Delsarte–Yudin and Cohn–Woo three-point bounds for 50 particles on the sphere S⁵ with the long-range repulsion −r

N = 50 classical particles lie on the unit sphere in ℝ⁶, and r is the chord between two. The energy E sums −r over all 1225 pairs, and E₀ is its minimum.

Bounds are rounded outwards (lower ones down, upper ones up) after allowing for numerical error, which can move even a round value. The percentages that pairs and triples leave or close come from the printed bounds.

With t = x·y = 1 − r²/2, a pair has f(t) = −(2 − 2t)^(1/2). The zonal polynomials of S⁵ are P₁ = t, P₂ = (6t² − 1)/5, P₃ = (8t³ − 3t)/5, P₄ = (80t⁴ − 48t² + 3)/35, P₅ = (24t⁵ − 20t³ + 3t)/7, P₆ = (112t⁶ − 120t⁴ + 30t² − 1)/21, … By the addition theorem, each structure factor S_k = 1 + (1/25) Σ_pairs P_k(t) is a sum of squares. For h = Σ c_k P_k,
E = 1250 c₀ − 25 h(1) + Σ_pairs (f − h) + 25 Σ_(k≥1) c_k S_k,
so E₀ ≥ 1250 c₀ − 25 h(1) if h ≤ f and c₁, c₂, … ≥ 0.

Where should h touch f? The uniform moments are ⟨t^j⟩ = 0, 1/6, 0, 1/16, 0, 1/32, … If S₁ to S_m vanished, a particle's 49 partners would have Σ t^j = 50⟨t^j⟩ − 1 = −1, 22/3, −1, 17/8, −1, 9/16, … up to j = m. Rule m, the Gauss or Radau quadrature for these sums, puts w partners at each root t of a polynomial. As f's derivatives are nonnegative, its Hermite interpolant there is an h ≤ f. Each has c_k ≥ 0, and proves E₀ ≥ 25 Σ w f. The last column is the rule's own 1 + Σ w P_(m+1)(t), which no real configuration can make negative. All entries are calculated from the unrounded t and w.
m | polynomial | t (w) | f(t) | lower bound | S_(m+1)
1 | 49t + 1 | −0.020 (49) | −1.429 | −1750.1 | −8.8
2 | (t + 1)(144t − 19) | −1 (6.6), 0.132 (42.4) | −2.000, −1.318 | −1726.59 | −8.8
3 | 129t² + 15t − 19 | −0.446 (22.12), 0.330 (26.88) | −1.701, −1.158 | −1718.39 | −2.1
4 | (t + 1)(152t² − 8t − 19) | −1 (1.36), −0.328 (25.08), 0.381 (22.56) | −2.000, −1.630, −1.113 | −1717.542 | −0.94
5 | 184t³ + 120t² − 39t − 15 | −0.790 (3.83), −0.260 (24.23), 0.397 (20.94) | −1.892, −1.587, −1.098 | −1717.4111 | 2.4
At m = 6, the rule has a root outside (−1, 1). Rule 5 has S₇ = 2.5, S₈ = −0.42, S₉ = 0.34, S₁₀ = 1.5, S₁₁ = 1.1. Imposing S_k ≥ 0 up to k = 20 gives −1717.4073.

For an explicit h of degree 5, round the nodes to −0.8, −0.8, −0.3, −0.3, 0.4, 0.4 (doubled where h is tangent). Calculated unrounded and shown to 7 decimals, f's divided differences are
order 0: −1.8973666, −1.8973666, −1.6124515, −1.6124515, −1.0954451, −1.0954451
order 1: 0.5270463, 0.5698301, 0.6201737, 0.7385806, 0.9128709
order 2: 0.0855676, 0.1006872, 0.1691528, 0.2489862
order 3: 0.0302391, 0.0570547, 0.1140477
order 4: 0.0223464, 0.0474942
order 5: 0.0209565
h = −1.8973666 + 0.5270463(t + 0.8) + 0.0855676(t + 0.8)² + 0.0302391(t + 0.8)²(t + 0.3) + 0.0223464(t + 0.8)²(t + 0.3)² + 0.0209565(t + 0.8)²(t + 0.3)²(t − 0.4)
= −1.4143561 + 0.7064022t + 0.1776856t² + 0.0963758t³ + 0.0600681t⁴ + 0.0209565t⁵
= −1.3809876 + 0.7464725 P₁ + 0.1781054 P₂ + 0.0711497 P₃ + 0.0262798 P₄ + 0.0061123 P₅.
Here f − h = (t + 0.8)²(t + 0.3)²(t − 0.4)² f⁽⁶⁾(ξ)/720 ≥ 0, h(1) = −0.3528679 and E₀ ≥ −1717.413.

Could real particles follow rule 5? Call its shells A, B, C. The polynomials ℓ_a = Σ ℓ_ak P_k that are 1 on shell a and 0 on the others are 0.1008 − 0.2187 P₁ + 1.324 P₂, 0.4226 − 1.1266 P₁ − 2.3922 P₂, 0.4766 + 1.3453 P₁ + 1.0682 P₂. Sums of their products would be uniform averages, so a pair in shell c, at t, would carry 50 Σ ℓ_ak ℓ_bk P_k(t)/n_k − ℓ_a(1)δ_bc − ℓ_b(1)δ_ac triangles with the other sides a and b, where n_k = 1, 6, 20 counts harmonics. The table uses the unrounded t and ℓ, and takes each triangle on one of its sides.
ab on c | Gram determinant | count
AA on A | −1.857 | 0.186
AB on A | −0.639 | −0.74
AC on A | 0.09 | 3.389
BB on A | 0.135 | 8.425
BC on A | 0.314 | 16.541
CC on A | −0.189 | 1.008
BB on B | 0.763 | 10.672
BC on B | 0.761 | 11.221
CC on B | 0.535 | 7.099
CC on C | 0.652 | 11.54
The count is negative for AB on A. The count is positive, although a negative determinant forbids the triangle, for AA on A and CC on A.

For three distinct particles x, y, z let u = x·y, v = x·z, p = y·z − uv and q = (1 − u²)(1 − v²). The zonal polynomials of the azimuths about x become Q₀ = 1, Q₁ = p, Q₂ = (5p² − q)/4, Q₃ = (7p³ − 3pq)/4, Q₄ = (21p⁴ − 14p²q + q²)/8, Q₅ = (33p⁵ − 30p³q + 5pq²)/8, … Averaged over triples, M_k[i, j] = 48⟨u^i v^j Q_k⟩ + ⟨u^(i+j) (1 − u²)^k⟩ is positive semidefinite, by the same addition theorem, and the Gram determinant requires q ≥ p². A semidefinite program adds this up to total degree D, and interval arithmetic verifies its bound.
D | moments | nearest shells t (w) with w > 0.06, uncertified | lower bound | seconds
10 | 66 | −1 (0.2), −0.89 (1.3), −0.5 (8.5), −0.19 (18.7), 0.4 (20.3) | −1717.3895 | 0.7
12 | 101 | …, −0.5 (8.8), −0.21 (16.9), 0.09 (2.2), 0.4 (17.9), 0.49 (1.8) | −1717.3731 | 0.7
14 | 146 | …, −0.55 (4.2), −0.37 (10.8), −0.13 (12.4), 0.33 (5.4), 0.42 (14.8) | −1717.3671 | 7.0
16 | 203 | …, −0.44 (10.3), −0.24 (9.6), −0.04 (7.4), 0.39 (17.5), 0.49 (2.2) | −1717.3562 | 22

The best of 1000 numerical descents has, numerically, 5 kinds of site (12 + 12 + 12 + 12 + 2), with t from −1 to 0.538. Its verified energy gives −1717.3562 ≤ E₀ ≤ −1717.3182. Random positions average −1690.11, so the correlation energy (the amount that the upper bound saves) is 27.21. Pairs alone leave 0.33% of the correlation energy. Triples close 20.0% of that at D = 10, 38.4% at D = 12, 45.1% at D = 14 and 57.4% at D = 16, leaving 0.14%.

At D = 12 the gain over pairs (uncertified) falls to 94% without M₀, 36% without M₁, 41% without M₂ and 68% without M₃. It stays above 95% without any one of q ≥ p², M₄ and M₅. These tests don't cover the other constraints. At D = 16, S₁ to S₉ are 0, 0.00020, 0, 0.00082, 0.061, 2.9, 1.0, 0.96, 0.16 in the relaxed optimum (where 0 means under 10⁻⁴) and 0, 3.3×10⁻⁵, 0, 0.0038, 0, 3.5, 0, 1.5, 0 in the trial. On the trial, the certificate's slack comes from penalized triangles (60%), M₄ (18%), M₃ (12%) and smaller terms (10%). No pair's slack can exceed the gap, so interval bounds on it show that a ground state has every r ≥ 0.16.